NH₂⁸⁺ as an isosceles triangle with an apex of 90°: a two-sided bound from Temple's inequality, with the next level bounded by Sturmians

An electron moves around these fixed nuclei, with positions (x, y, z) in bohr:
  1: charge 7 at (−0.001, 0, 0)
  2: charge 1 at (0.197, 0.198, 0)
  3: charge 1 at (0.197, −0.198, 0)
E is the ground-state energy. In atomic units, without the constant repulsion between the nuclei, H = −∇²/2 + V, where V is the sum over the nuclei of −(charge)/(distance from the nucleus). Write Δ for ∇².
A variational calculation with many Gaussians gives E ≈ −31.377 (computed). It guides the search, but the proof does not rely on it. The task is to bound E from both sides, without a basis set. Proved bounds are rounded outwards at each step, and the window comes from the printed bounds.

Let E₁ be the next level among states that are even in y and z, as the lowest one is. On these states (H − E)(H − E₁) ≥ 0, as no level lies between. For a trial state with mean ⟨H⟩ < E₁ and variance σ² = ⟨H²⟩ − ⟨H⟩², that gives
  ⟨H⟩ − σ²/(E₁ − ⟨H⟩) ≤ E ≤ ⟨H⟩ (Temple's inequality).
E₁ may be replaced by a proved lower bound that is still above ⟨H⟩, but not by a variational estimate, which is too high. So first bound E₁ from below.

Let T = (k² − ∇²)/2. By the Birman–Schwinger principle, H has as many levels below −k²/2 as −kT⁻¹V has eigenvalues above k. For one nucleus of charge Z, that operator's eigenvalues are Z/n, and its eigenfunctions are the Sturmians of shell n, which are hydrogen-like orbitals that all have the exponent k. Keep the shells n ≤ N on each nucleus, and raise its other eigenvalues to Z/(N + 1). In the inner product ⟨f|T|g⟩, that gives
  −kT⁻¹V ≤ C + F,
where the number C is the sum of Z/(N + 1) over the nuclei, and F is the sum of Z(1/n − 1/(N + 1)) times the projection on each shell that is kept. F has finite rank, so its eigenvalues are those of a small matrix of the Sturmians' overlaps. These are polynomials times exponentials, such as (1 + kR) exp(−kR) for two 1s Sturmians a distance R apart. If C plus F's second largest eigenvalue on these states is at most k, then E₁ ≥ −k²/2. Each step tries one more shell on each group of nuclei, up to N = 3, and keeps the best if it gains enough. Here are the smallest such k, rounded up, as shells are added, where N is listed for the groups of nuclei {1} and {2, 3}:
  N | size of the matrix | C | k | F's two largest eigenvalues | −k²/2, rounded down
  1, 1 | 2 | 4.500 | 4.81 | 3.908, 0.308 | −11.6
One more step, not shown, raises the bound by less than 5% of its distance from the computed E, so it is not kept. At k = 4.81, the condition was verified in interval arithmetic, which proves E₁ ≥ −11.6.

Terms that are alike share a coefficient, and are written as sums:
  Σ is over all the nuclei
  Σ_A is over nucleus 1
  Σ_B is over nuclei 2 and 3
  Σ_K is over the pairs (1, 2) and (1, 3), 0.28 apart
  Σ_L is over the pair (2, 3), 0.40 apart
Inside a sum, a is the electron's distance from the first nucleus and b from the second. So |∇a| = 1 and Δa = 2/a, and c = ∇a·∇b is the cosine of the angle between the directions to the two nuclei. Also r² = x² + y² + z².

Now take ψ = P, with P a combination of Slater-like functions, so that Hψ = VP − ΔP/2. The variance is the mean square of Hψ/ψ − ⟨H⟩, the deviation of the local energy. The tables of regions show where that is large, but do not steer the search. Each round scans a fixed list of functions, with exponents and constants sized from the variational calculation, skipping any that are nearly combinations of those in use. Of the candidates that do not raise ⟨H⟩ too far, it keeps the one that gives the least σ². The others shown are sampled afterwards, favouring a low σ² or ⟨H⟩ but leaving out near-ties with the one kept. These rounds are only computed, and the last state is then treated rigorously.

Using the computed E, draw an exponent at random near 0.9√(−2E), and round it. Start with equal orbitals on all the nuclei, P = Σ(exp(−6.9a)).
Then ⟨H⟩ ≈ −24.3 and σ² ≈ 660. Temple's correction is about 660/13 ≈ 51.

Round 1. The variance comes from these regions:
  region | probability | share of σ² | mean deviation there
  within 0.1 of nucleus 1 | 6% | 14% | −35
  within 0.1 of nucleus 2 or 3 | 9% | 74% | 48
  in between | 68% | 12% | −3
  over 0.3 from every nucleus | 17% | under 0.5% | −2.5
Some of the candidates have these Laplacians:
  f = Σ_A(a exp(−10a)), Δf = Σ_A((2/a − 40 + 100a) exp(−10a)).
  f = Σ_K(exp(−6.9a)/(0.5 + b)), Δf = Σ_K((−13.8/(a(0.5 + b)) + 47.61/(0.5 + b) − 2/(b(0.5 + b)²) + 13.8c/(0.5 + b)² + 2/(0.5 + b)³) exp(−6.9a)).
  f = Σ_K(exp(−6.9a)/(0.2 + b)), Δf = Σ_K((−13.8/(a(0.2 + b)) + 47.61/(0.2 + b) − 2/(b(0.2 + b)²) + 13.8c/(0.2 + b)² + 2/(0.2 + b)³) exp(−6.9a)).
  f = Σ_K(ab exp(−10a − 10b)), Δf = Σ_K((2a/b + 2b/a − 20a(2 + c) − 20b(2 + c) + 2c + 200ab(1 + c)) exp(−10a − 10b)).
  f = Σ_B(a² exp(−10a)), Δf = Σ_B((6 − 60a + 100a²) exp(−10a)).
  f = Σ_A(exp(−6.9a)), Δf = Σ_A((47.61 − 13.8/a) exp(−6.9a)).
With the coefficients that minimize σ² for each of the 90 candidates, the results include:
  function | its coefficient | ⟨H⟩ | σ²
  Σ_A(a exp(−10a)) | 3.4 | −25.23 | 621
  Σ_K(exp(−6.9a)/(0.5 + b)) | 230 | −31.29 | 7.92
  Σ_K(exp(−6.9a)/(0.2 + b)) | −6.6 | −30.71 | 65.6
  Σ_K(ab exp(−10a − 10b)) | 130 | −25.03 | 537
  Σ_B(a² exp(−10a)) | 64 | −23.43 | 229
  Σ_A(exp(−6.9a)) | 41 | −31.22 | 5.73
Keep Σ_A(exp(−6.9a)). Rounded, P = Σ(exp(−6.9a)) + 40 Σ_A(exp(−6.9a)).
Then ⟨H⟩ ≈ −31.22 and σ² ≈ 5.7. Temple's correction is about 5.7/20 ≈ 0.29.

Round 2. The variance comes from these regions:
  region | probability | share of σ² | mean deviation there
  within 0.1 of nucleus 1 | 16% | 27% | −2.4
  within 0.1 of nucleus 2 or 3 | 2% | 7% | −3.5
  in between | 67% | 38% | within ±0.05
  over 0.3 from every nucleus | 15% | 28% | 3.2
Some of the candidates have these Laplacians:
  f = Σ_K((a + b)² exp(−3.45a − 3.45b)), Δf = Σ_K((4(a + b)/a − 6.9(a + b)²/a + 4(a + b)/b − 6.9(a + b)²/b + 4(1 + c) − 27.6(1 + c)(a + b) + 23.805(1 + c)(a + b)²) exp(−3.45a − 3.45b)).
  f = Σ_K(b exp(−6.9a)), Δf = Σ_K((2/b − 13.8b/a + 47.61b − 13.8c) exp(−6.9a)).
  f = Σ_K(exp(−6.9a − 3.45b)), Δf = Σ_K((−13.8/a − 6.9/b + 11.9025(5 + 4c)) exp(−6.9a − 3.45b)).
  f = Σ_K(ab exp(−3.45a − 3.45b)), Δf = Σ_K((2a/b + 2b/a − 6.9a(2 + c) − 6.9b(2 + c) + 2c + 23.805ab(1 + c)) exp(−3.45a − 3.45b)).
  f = Σ_L((a + b)² exp(−3.45a − 3.45b)), Δf = Σ_L((4(a + b)/a − 6.9(a + b)²/a + 4(a + b)/b − 6.9(a + b)²/b + 4(1 + c) − 27.6(1 + c)(a + b) + 23.805(1 + c)(a + b)²) exp(−3.45a − 3.45b)).
With the coefficients that minimize σ² for each of the 88 candidates, the results include:
  function | its coefficient | ⟨H⟩ | σ²
  Σ_B(a² exp(−10a)) | −54 | −31.247 | 4.20
  Σ_K((a + b)² exp(−3.45a − 3.45b)) | −4.8 | −31.310 | 2.54
  Σ_K(b exp(−6.9a)) | −16 | −31.373 | 0.833
  Σ_K(exp(−6.9a − 3.45b)) | 24 | −31.347 | 1.54
  Σ_K(ab exp(−3.45a − 3.45b)) | −20 | −31.305 | 2.80
  Σ_L((a + b)² exp(−3.45a − 3.45b)) | −8.8 | −31.285 | 3.23
Keep Σ_K(b exp(−6.9a)). Rounded, P = Σ(exp(−6.9a)) + 60 Σ_A(exp(−6.9a)) − 16 Σ_K(b exp(−6.9a)).
Then ⟨H⟩ ≈ −31.373 and σ² ≈ 0.83. Temple's correction is about 0.83/20 ≈ 0.042.
One more round finds a smaller σ², but it is below the search's preset floor on σ², so that state is not kept, and the search stops.

For the last state kept, integration with interval arithmetic on boxes, with separate bounds at the nuclei and far away, gives −31.3768 ≤ ⟨H⟩ ≤ −31.3691 and σ² ≤ 0.840. Temple's correction is at most 0.840/19.7 ≤ 0.0427, which proves −31.4195 ≤ E ≤ −31.3691, a window of 0.050.